An electron in a layer with a Coulomb-like wall potential and an electric field: local-energy bounds

In effective atomic units, H = −½ d²/dz² − 0.5/z − z − 0.125/(2 − z) acts in the 1D continuum region 0 < z < 2, with ψ = 0 on both walls. The electric force is 1, towards the right wall. Bound E, the lowest level, from both sides.

Bounds are rounded outwards (lower ones down, upper ones up). Gaps come from the printed numbers.

Put z = 2x and write ψ = f(x). On 0 < x < 1,
  Hf = [−(2x − 2x²)f″ − (4 − 3x + 32x² − 32x³)f]/(16x − 16x²).
The boundary conditions are f(0) = 0 and f(1) = 0. If f > 0 inside, E lies between the extremes of the local energy e = Hf/f (Barta). For e to stay finite, f needs f″(0) = −2f′(0) and f″(1) = ½f′(1).

For f = a₀ + a₁x + a₂x² + a₃x³ + a₄x⁴ that means a₀ = 0, a₁ + a₂ = 0, a₀ + a₁ + a₂ + a₃ + a₄ = 0 and a₁ − 2a₂ − 9a₃ − 20a₄ = 0, so f = 11x − 11x² − 3x³ + 3x⁴ = x(1 − x)(11 − 3x²). Then e = (69 − 343x + 96x³)/(176 − 48x²), which is least at x = 1 and greatest at x = 0, so −89/64 ≤ E ≤ 69/176.

Degree 5 allows:
  f = x(1 − x)(4 + 3x² − 3x³) = 4x − 4x² + 3x³ − 6x⁴ + 3x⁵,
  f′ = 4 − 8x + 9x² − 24x³ + 15x⁴,
  f″ = −8 + 18x − 72x² + 60x³,
  (16x − 16x²)·Hf = −24x² + 28x³ + 25x⁴ − 134x⁵ + 297x⁶ − 288x⁷ + 96x⁸,
  e = (−24 − 20x + 9x² − 96x³ + 96x⁴)/(64 + 48x² − 48x³).
Expand both polynomials in x^j(1 − x)^(4 − j):
j | numerator | denominator | ratio
0 | −24 | 64 | −0.375
1 | −116 | 256 | −0.453
2 | −195 | 432 | −0.451
3 | −234 | 304 | −0.770
4 | −35 | 64 | −0.547
The denominators are positive, so f has no other zero and e is a weighted mean of the ratios. Rows 3 and 0 prove −0.770 ≤ E ≤ −0.375. Subdivision sharpens that to −0.629 ≤ E ≤ −0.375, with e least near x = 0.81.

Degree 8 does better:
  f = x(1 − x)(41 + 40x² − 36x³ + 12x⁴ − 25x⁵ + 12x⁶) = 41x − 41x² + 40x³ − 76x⁴ + 48x⁵ − 37x⁶ + 37x⁷ − 12x⁸,
  f′ = 41 − 82x + 120x² − 304x³ + 240x⁴ − 222x⁵ + 259x⁶ − 96x⁷,
  f″ = −82 + 240x − 912x² + 960x³ − 1110x⁴ + 1554x⁵ − 672x⁶,
  (16x − 16x²)·Hf = −357x² + 709x³ − 696x⁴ + 1128x⁵ − 1324x⁶ + 225x⁷ + 1535x⁸ − 2404x⁹ + 1568x¹⁰ − 384x¹¹,
  e = (−357 − 5x − 349x² + 435x³ − 105x⁴ − 420x⁵ + 800x⁶ − 384x⁷)/(656 + 640x² − 576x³ + 192x⁴ − 400x⁵ + 192x⁶).
Expand both polynomials in x^j(1 − x)^(7 − j):
j | numerator | denominator | ratio
0 | −357 | 656 | −0.5442
1 | −2504 | 4592 | −0.5453
2 | −7876 | 14416 | −0.5463
3 | −13880 | 25584 | −0.5425
4 | −14450 | 27248 | −0.5303
5 | −9187 | 16896 | −0.5437
6 | −2889 | 5456 | −0.5295
7 | −385 | 704 | −0.5469
Rows 7 and 6 prove −0.5469 ≤ E ≤ −0.5295. Subdivision sharpens that to −0.5469 ≤ E ≤ −0.5372, with e least at x = 1.

The next level is Δ ≈ 3.50 higher. Polynomials fitted to flatten e about a numerical solution's energy, checked exactly, give:
degree | lower | upper | gap/Δ | seconds
6 | −0.584 | −0.493 | 0.026 | 0.008
8 | −0.5405 | −0.5392 | 3.7e-4 | 0.01
10 | −0.53989 | −0.53975 | 4.0e-5 | 0.02
12 | −0.5398162 | −0.5398139 | 6.6e-7 | 0.02

At E ≈ −0.5398 the eigenfunction's series begins x − x² + 0.970x³ − 1.85x⁴ + 1.17x⁵, and f/41 begins x − x² + 0.976x³ − 1.85x⁴ + 1.17x⁵. The printed f of degree 8 has ⟨z⟩ ≈ 1.030, against 1.030 for the eigenfunction (both uncertified). Its bounds are 0.0028 Δ apart, while its mean energy is only 4.2e-7 Δ above E (from unrounded values).

The lowest level of H + gz is concave in g, with slope ⟨z⟩. Local-energy bounds put it above −0.5295234 at g = 0.01, above −0.5501146 at g = −0.01 and below −0.5398150 at g = 0. The two chords give 1.02916 ≤ ⟨z⟩ ≤ 1.02996.